The mass polarization in the lowest ⁵Pᵉ level of Ar¹⁴⁺, from bounds on energies

Ar¹⁴⁺ has four electrons around a clamped point nucleus of charge Z = 18. In the continuum, H = Σᵢ(pᵢ²/2 − 18/rᵢ) + Σᵢ<ⱼ 1/rᵢⱼ hartree. The sector ⁵Pᵉ has spin 2, L = 1 and even parity, with multiplets at E₁ ≤ E₂ ≤ …. Enclose the mean of A = Σᵢ<ⱼ pᵢ·pⱼ in the exact state at E₁.

Bounds, including those on the percentage change in the shift, are rounded outwards (lower ones down, upper ones up). Widths and that change come from the printed bounds.

Let E(s) be the lowest ⁵Pᵉ level of H + sA. Using the exact state as a trial function for it gives E(s) ≤ E₁ + s⟨A⟩. So an upper bound on E₁ and a lower bound on E(s) confine ⟨A⟩, from below if s > 0 and from above if s < 0. With 320 Gaussians exp(−Σ aᵢⱼ rᵢ·rⱼ) times one component of u × v, with u and v linear in the rᵢ, projected on ⁵Pᵉ, E₁ ≤ −264.926706. That state has ⟨A⟩ = −41.24, which isn't a bound. A separate calculation gives E₁ ≥ −264.928 and E₂ ≥ −246.580.

With T the kinetic energy, (Σpᵢ)² ≥ 0 gives A ≥ −T, and Σ(pᵢ − pⱼ)² ≥ 0 gives A ≤ 3T. The virial theorem has ⟨T⟩ = −E₁, so for free −264.928 ≤ ⟨A⟩ ≤ 794.784.

Temple's inequality for H + sA needs a lower bound ρ on its second level. The kinetic energy T + sA is at least (1 − s)T for s > 0, and (1 − 3|s|)T for s < 0. By dilation, −246.580 divided by the same factor will do. It sinks to −264.926706 at s = 0.069 and s = −0.023, which limits the steps. We reoptimize the Gaussians for each s, and use the form of the inequality that weights the residual by inverse kinetic energy, in ball arithmetic. The sixth column is the width of E(s)'s enclosure divided by the size of s.
s | ρ | E(s) ≤ | E(s) ≥ | ⟨A⟩ | width per step | seconds
−0.01 | −254.207 | −264.525556 | −264.526929 | ≤ −39.97 | 0.14 | 220
−0.003 | −248.820 | −264.803999 | −264.804994 | ≤ −40.570 | 0.33 | 210
−0.001 | −247.322 | −264.885581 | −264.886423 | ≤ −40.283 | 0.84 | 220
0.001 | −246.827 | −264.968062 | −264.968897 | ≥ −42.191 | 0.84 | 210
0.003 | −247.322 | −265.051450 | −265.052249 | ≥ −41.848 | 0.27 | 220
0.01 | −249.071 | −265.350427 | −265.351620 | ≥ −42.50 | 0.12 | 200

The best steps are 0.003 and −0.003, so −41.848 ≤ ⟨A⟩ ≤ −40.570, a width of 0.48% of the kinetic energy. At s = 0 the same inequality gives E₁ ≥ −264.927589, a width of only 8.8×10⁻⁴. The upper bounds at s = 0 and ±0.01 bend as −110s², so a step costs about 110|s| + 8.8×10⁻⁴/|s|. That is least at |s| = 0.0028, where the two sides add up to 1.2, against the actual 1.3.

To first order a nucleus of mass M shifts the level by ⟨(Σpᵢ)²⟩/2M = (−E₁ + ⟨A⟩)/M. With −264.927589 ≤ E₁ ≤ −264.926706, the numerator lies in [223.0, 224.4]. In this level, 1s2s2p² at large Z, the momenta are proved to be opposed on average, which takes 15.31 to 15.80% from the shift that reduced masses alone would give.